Testing the harmonic approximation for a Morse-like well

(a) A particle on the line has H = −d²/dx² + V with V = (1/2)e^(−3x) + e^(−2x) − 10e^(−x) (ħ²/2m = 1). E₀ is its lowest energy. Let C be the estimate of E₀ from the harmonic approximation at the minimum of V. Prove or refute the claim E₀ ≥ C.
(b) As in (a), with V = (1/2)e^(−3x) + e^(−2x) − 16e^(−x).

Bounds are rounded outwards (lower ones down, upper ones up), and in the proof C is rounded towards E₀. Gaps and percentages come from the rounded numbers as printed.

(a) Put y = e^(−x) > 0, so that y′ = −y and V = y³/2 + y² − 10y.

V has its least value −12 at y = 2, where its second derivative in x is 32. So C = −12 + 4 = −8.

Take ψ = φ = y^(7/2) e^(−2y), so that ψ′/φ = 2y − 7/2. Averaging over the normalized φ², ⟨yⁿ⁺¹⟩/⟨yⁿ⟩ = (n + 7)/4, so ⟨y⟩ = 7/4, ⟨y²⟩ = 7/2 and ⟨y³⟩ = 63/8. Then
  kinetic = ⟨4y² − 14y + 49/4⟩ = 14 − 49/2 + 49/4 = 7/4
  potential = ⟨y³/2 + y² − 10y⟩ = 63/16 + 7/2 − 35/2 = −161/16
and E₀ ≤ 7/4 − 161/16 = −133/16 < −8.31. That is less than C, so the claim is false.

A valid lower bound. For real W(x), integrating ‖ψ′ + Wψ‖² by parts gives H = A†A + U, with A = d/dx + W and U = V + W′ − W². As A†A ≥ 0, E₀ ≥ inf U, and a number lies under U if the difference can be written with no negative term. With W = by + a, U = y³/2 + (1 − b²)y² − (2ab + b + 10)y − a², and inf U is largest near a = 2.96 and b = −1.73. For W = 29/10 − 17y/10,
  W′ = 17y/10 and W² = 289y²/100 − 493y/50 + 841/100
  U = y³/2 − 189y²/100 + 39y/25 − 841/100
  U + 177/20 = y³/2 − 189y²/100 + 39y/25 + 11/25 = (y − 2)²(y/2 + 11/100) ≥ 0
so E₀ ≥ −177/20 = −8.85.

So −8.85 ≤ E₀ ≤ −8.31, a gap of 15% of the zero-point energy (3.65). Numerically (uncertified) E₀ ≈ −8.351. On the same scale the lower bound misses it by 14%, and the upper by 1.1%. C = −8 lies above the numerical E₀ by 9.6% of that scale.

(b) Put y = e^(−x) > 0, so that y′ = −y and V = y³/2 + y² − 16y.

V has its least value −704/27 at y = 8/3, where its second derivative in x is 640/9. So C = −704/27 + √(320/9) = 8√5/3 − 704/27 > −20.12.

Take ψ = φ = y⁶ e^(−5y/2), so that ψ′/φ = 5y/2 − 6. Averaging over the normalized φ², ⟨yⁿ⁺¹⟩/⟨yⁿ⟩ = (n + 12)/5, so ⟨y⟩ = 12/5, ⟨y²⟩ = 156/25 and ⟨y³⟩ = 2184/125. Then
  kinetic = ⟨25y²/4 − 30y + 36⟩ = 39 − 72 + 36 = 3
  potential = ⟨y³/2 + y² − 16y⟩ = 1092/125 + 156/25 − 192/5 = −2928/125
and E₀ ≤ 3 − 2928/125 = −2553/125 < −20.42. That is less than C, so the claim is false.

A valid lower bound. With W = by + a, U = y³/2 + (1 − b²)y² − (2ab + b + 16)y − a², and inf U is largest near a = 4.61 and b = −1.91. For W = 9/2 − 11y/6,
  W′ = 11y/6 and W² = 121y²/36 − 33y/2 + 81/4
  U = y³/2 − 85y²/36 + 7y/3 − 81/4
  U + 107/5 = y³/2 − 85y²/36 + 7y/3 + 23/20 = (y − 5/2)²(y/2 + 5/64) + (35/576)(y − 33/10)² ≥ 0
so E₀ ≥ −107/5 = −21.4.

So −21.40 ≤ E₀ ≤ −20.42, a gap of 18% of the zero-point energy (5.60). Numerically (uncertified) E₀ ≈ −20.473. On the same scale the lower bound misses it by 17%, and the upper by 0.95%. C ≈ −20.111 lies above the numerical E₀ by 6.5% of that scale.